Effective mass along ∇x from the ground state's density, in a hexagonal lattice with plane group p31m

In the infinite continuum, H = −∇² + (∇²√ρ)/√ρ has ground state √ρ, where

ρ = 1 + 0.25 C₁ + 0.25 C₂
C₁ = sin(2x − y) − sin(x − 2y) − sin(x + y)
C₂ = cos 2x + cos 2y + cos(2x − 2y)

The coordinates are the phases of the reciprocal basis vectors, in which ∇² = ∂x² + ∂x∂y + ∂y². For small k along ∇x the lowest band is φ|k|². Bound φ = m/m*, which is also a mean-field condensate's superfluid fraction at this density.

Bounds are rounded outwards (lower ones down, upper ones up). Percentages come from the printed numbers.

For periodic u, the state √ρ exp(iκ(x + u)) has energy κ²J, where J = ⟨ρ|∇(x + u)|²⟩ is a mean over the cell. The best u is exact to order κ², so φ = min J. Subdividing the cell proves 0.2 ≤ ρ ≤ 1.98, so φ ≥ 0.2. By Cauchy–Schwarz, any conserved current also gives a lower bound. A uniform one gives φ ≥ 1/⟨1/ρ⟩ ≥ 0.78. At fixed x, ρ averages to 1 + 0.25 cos 2x, so the best u(x) gives the harmonic mean of that, φ ≤ 0.97.

Any u has a residual r = ∇·ρ∇(x + u), and correcting it would lower J by exactly ⟨r (−∇·ρ∇)⁻¹ r⟩. Replacing ρ there by its extremes puts the minimum between J − R/0.2 and J − R/1.98, where R = ⟨r (−∇²)⁻¹ r⟩. These 16 waves are needed, with −∇²f = tf:

wave | t | mean square
f₁ = cos(2x − y) − cos(x + y) | 3 | 1
f₂ = sin 2x | 4 | 1/2
f₃ = sin 2y + sin(2x − 2y) | 4 | 1
f₄ = cos y − cos(x − y) | 1 | 1
f₅ = sin(2x − y) + sin(x + y) | 3 | 1
f₆ = cos(3x − y) − cos(2x + y) | 7 | 1
f₇ = cos(3x − 2y) − cos(x + 2y) | 7 | 1
f₈ = cos(2x − 3y) − cos(x − 3y) | 7 | 1
f₉ = sin 3x | 9 | 1/2
f₁₀ = sin 3y + sin(3x − 3y) | 9 | 1
f₁₁ = sin(4x − 2y) + sin(2x + 2y) | 12 | 1
f₁₂ = cos(4x − y) − cos(3x + y) | 13 | 1
f₁₃ = cos(4x − 3y) − cos(x + 3y) | 13 | 1
f₁₄ = cos(3x − 4y) − cos(x − 4y) | 13 | 1
f₁₅ = sin 4x | 16 | 1/2
f₁₆ = sin 4y + sin(4x − 4y) | 16 | 1

∇x·∇C₁ = 1.5 f₁ and ∇x·∇C₂ = −2 f₂ − f₃. So u = 0 has r = 0.375 f₁ − 0.5 f₂ − 0.25 f₃ and R = 0.375²×1/3 + 0.5²×(1/2)/4 + 0.25²×1/4 ≈ 0.09375, giving 0.53 ≤ φ ≤ 0.96, which gains nothing from below. Next vary u in f₁, f₂ and f₃.

−∇·(C₁∇f₁) = (3/4) f₅ − (9/2) f₉ − (9/4) f₁₀ + 3 f₁₁
−∇·(C₂∇f₁) = −(3/2) f₆ + (3/2) f₈ + 3 f₁₂ + 3 f₁₃
−∇·(C₁∇f₂) = (1/2) f₄ + 2 f₇ − (7/2) f₁₂
−∇·(C₂∇f₂) = f₃ + 3 f₁₁ + 4 f₁₅
−∇·(C₁∇f₃) = (1/2) f₄ + 2 f₆ + 2 f₈ − (7/2) f₁₃ + (7/2) f₁₄
−∇·(C₂∇f₃) = 2 f₂ − f₃ + 3 f₁₁ + 4 f₁₆

With coefficients c₁, c₂ and c₃, J = 1 − 0.75 c₁ + 0.5 c₂ + 0.5 c₃ + 3 c₁² + 2 c₂² + 0.5 c₂c₃ + 3.75 c₃². Near its minimum, u = 0.12 f₁ − 0.12 f₂ − 0.06 f₃ has J ≈ 0.9091 and
r = 0.015 f₁ + 0.01 f₂ + 0.005 f₃ + 0.0225 f₄ − 0.0225 f₅ + 0.075 f₆ + 0.06 f₇ − 0.015 f₈ + 0.135 f₉ + 0.0675 f₁₀ + 0.045 f₁₁ − 0.195 f₁₂ − 0.1425 f₁₃ + 0.0525 f₁₄ + 0.12 f₁₅ + 0.06 f₁₆.
Then R ≈ 0.00918 (its largest parts being 32% from f₁₂, 17% from f₁₃ and 11% from f₉), so 0.863 ≤ φ ≤ 0.905. The best u has the symmetry of ∇x·∇ρ, and all such waves up to a cutoff give:

symmetrized waves in u | J ≤ | φ ≥ | φ ≤ | width/(1 − φ) | time
8 with t ≤ 4 | 0.909 | 0.863 | 0.904 | 40% | 0.8 ms
19 with t ≤ 12 | 0.905 | 0.874 | 0.902 | 27% | 0.7 ms
43 with t ≤ 25 | 0.8979 | 0.8946 | 0.8976 | 2.9% | 0.6 ms
95 with t ≤ 52 | 0.89707 | 0.89680 | 0.89704 | 0.23% | 1 ms
210 with t ≤ 117 | 0.8969850 | 0.8969764 | 0.8969842 | 0.0076% | 2 ms
415 with t ≤ 229 | 0.89698230 | 0.89698214 | 0.89698228 | 0.00014% | 5 ms

So 1.11484922 ≤ m*/m ≤ 1.11484940. Second order in ρ − 1 gives 1 − 0.09375, which is provably too high, by about 9.0% of 1 − φ.

Changing the modulation gives:

ρ | second order | certified φ
1 + 0.125 C₁ + 0.125 C₂ | 0.977 | [0.976, 0.977]
1 + 0.25 C₂ | 0.953 | [0.953, 0.954]
1 + 0.25 C₁ | 0.953 | [0.950, 0.951]